The dipole moment μ_z of acenaphthene from energy bounds alone

Acenaphthene, C₁₂H₁₀, has the SMILES c1cc2CCc3cccc(c1)c23, whose order numbers its heavy atoms. Its heavy atoms are held planar, with these (x, y, z) in Å and their images under x → −x and y → −y: C1 (0, 2.43, −1.32), C2 (0, 2.40, 0.10), C3 (0, 1.18, 0.74), C4 (0, 0.78, 2.21), C9 (0, −1.28, −2.09), C10 (0, 0, −1.46), C12 (0, 0, −0.05), H on C4 (0.88, 1.18, 2.73). The other hydrogens lie on the outer bisectors, with C–H = 1.09 Å. π means odd in x. Ĥ is the Coulomb Hamiltonian of 8 of its 14 valence π electrons (74 electrons in all are frozen) in 8 orbitals: π₄² π₅² π₆² π₇² of Hartree–Fock (RHF) in 6-31G, and the lowest 4 of the 7 virtual π combinations closest to the STO-3G space. Its rounded integrals define a finite-basis problem, not the continuum one. Energies are in mEh, with totals counted from E(RHF) = −460.092 Eh. The Fock levels are π₄ −432 (18% each on C1 and C8), π₅ −370, π₆ −315 (22% on C12), π₇ −272 (18% each on C11 and C9), π₈ 175 (18% each on C3 and C6), π₉ 218 (22% on C10), π₁₀ 287 and π₁₁ 374. Percentages are uncertified weights of orbitals on atoms and, below, of vectors in excitations i → a of the RHF determinant (only the largest are listed).

ψ is the lowest of 900 ¹A₁ states (in C₂v), and A is the dipole moment μ_z, Σqz over all charges q, about the centre of nuclear charge (in D). Operators are projected on these states. Enclose ⟨A⟩ in ψ from the concavity of the lowest energy of Ĥ + λA, using a sharp floor under the second level and these trial states, found anew at each λ in fixed orbitals: Ritz vectors in the Hartree–Fock determinant's Krylov spaces. Bounds are rounded outwards. Widths are taken from the printed bounds; other table entries, intermediate steps and diagnostics use unrounded values.

As exceptions, the worked example's bounds on ⟨A⟩, its δ, each λ* and ratios quoted in the text come from the printed numbers. The Ritz bound U is rounded up, and Temple's L down.

Shell by shell, RHF gives −15.410 (frozen electrons) + 2×1.676 (π₄) + 2×1.918 (π₅) + 2×2.460 (π₆) + 2×2.118 (π₇) ≈ 0.93. A's spectrum lies between A₋ = −34.4 and A₊ = 37.1. With ψ as a trial state, the lowest ¹A₁ level of Ĥ + λ(A − 0.9) obeys E₀(λ) ≤ E₀(0) + λ(⟨A⟩ − 0.9). So ⟨A⟩ is enclosed by a Ritz bound U ≥ E₀(0) and Temple's L = E − σ²/(β − E) ≤ E₀(±λ), where E and σ are a trial state's mean energy and spread. β is the second level (at λ = 0, 83% π₇ → π₈) rounded down, and is proved by an untimed Cholesky factorization after lifting the lowest state. λ is in mEh per D.

Krylov 4 (4 functions) has U = −71.07. At λ = 5, L = −74.324 − 28.653²/(224 + 74.324) ≈ −77.08, so ⟨A⟩ ≥ 0.9 + (−77.08 + 71.07)/5 ≈ −0.4. At λ = −5, L = −73.882 − 26.520²/(216 + 73.882) ≈ −76.31, so ⟨A⟩ ≤ 0.9 + (−71.07 + 76.31)/5 ≈ 2.0.
λ | E | σ | β | L | ⟨A⟩
−20 | −119.76 | 47.6 | 115 | −129.40 | ≤ 3.9
−10 | −82.86 | 29.7 | 191 | −86.07 | ≤ 2.4
−5 | −73.88 | 26.5 | 216 | −76.31 | ≤ 2.0
−2 | −71.46 | 26.1 | 226 | −73.76 | ≤ 2.3
−1 | −71.15 | 26.2 | 227 | −73.46 | ≤ 3.3
0 | −71.07 | 26.4 | 229 | −73.40 | –
1 | −71.24 | 26.7 | 229 | −73.61 | ≥ −1.7
2 | −71.65 | 27.0 | 229 | −74.09 | ≥ −0.7
5 | −74.32 | 28.7 | 224 | −77.08 | ≥ −0.4
10 | −83.56 | 33.0 | 204 | −87.36 | ≥ −0.8
20 | −119.83 | 49.2 | 132 | −129.44 | ≥ −2.1

Summed over excited states, the uncertified curvature −E₀″(0) is χ = 2×2.92²/301 (83% π₇ → π₈) + 2×3.57²/382 (77% π₆ → π₉) + 2×3.77²/473 (46% π₅ → π₁₀) + 2×3.56²/480 (33% π₅ → π₁₀) + … ≈ 0.247. If the uncertainty δ = U − L(0) = 2.33 and χ stayed constant, ±λ would give a width of 2δ/λ + χλ, which is least, 2.1, at λ* = √(4.66/0.247) ≈ 4.3. Of the actual 2.4, rounding aside, about 55% comes from curvature, 34% from the errors of L and the rest from the error of U. Upper bounds E cannot replace L: doing so at λ = ±0.05 would claim [0.847, 0.859], and miss the true 0.836.

For each trial space, trying round λ in a range set by λ*, the excitation gap and A's spread, and with the width in units of 0.0988, the distance from RHF's 0.9350 to the uncertified true 0.8362:
trial | dimension | ms each | δ | λ* | best λ tried | lower | upper | width
RHF | 1 | <0.1 | 230 | 43 | ±10 | −29 | 33 | 630
Krylov 2 | 2 | 1 | 33 | 16 | ±10 | −5 | 7 | 120
Krylov 4 | 4 | 2 | 2.3 | 4.3 | ±5 | −0.4 | 2.0 | 24
Krylov 6 | 6 | 3 | 0.17 | 1.2 | ±1 | 0.53 | 1.14 | 6.2
Krylov 8 | 8 | 4 | 0.019 | 0.39 | ±0.5 | 0.73 | 0.94 | 2.1
Krylov 12 | 12 | 6 | 0.00016 | 0.036 | ±0.05 | 0.826 | 0.846 | 0.20

From Krylov 4 to Krylov 12, δ shrinks 14000-fold and the width 120-fold. The RHF value, 0.934996, is first excluded by Krylov 12, and that proves that correlation in this space lowers ⟨A⟩ by 0.088 to 0.109 D. ⟨A⟩ is positive, as Krylov 6 is the first to prove. Of the uncertified shift, −0.0988, changes of occupation (chiefly π₅ −0.044, π₆ −0.060, π₇ −0.079, π₈ +0.080 and π₉ +0.061) supply 0.0095. The other −0.1083 is off-diagonal, A_pq times the density matrix, with its largest terms from π₇–π₈ (2×3.84×(−0.0172) ≈ −0.13), π₆–π₉ (2×3.41×0.00880 ≈ 0.060) and π₄–π₇ (2×5.29×(−0.00523) ≈ −0.055).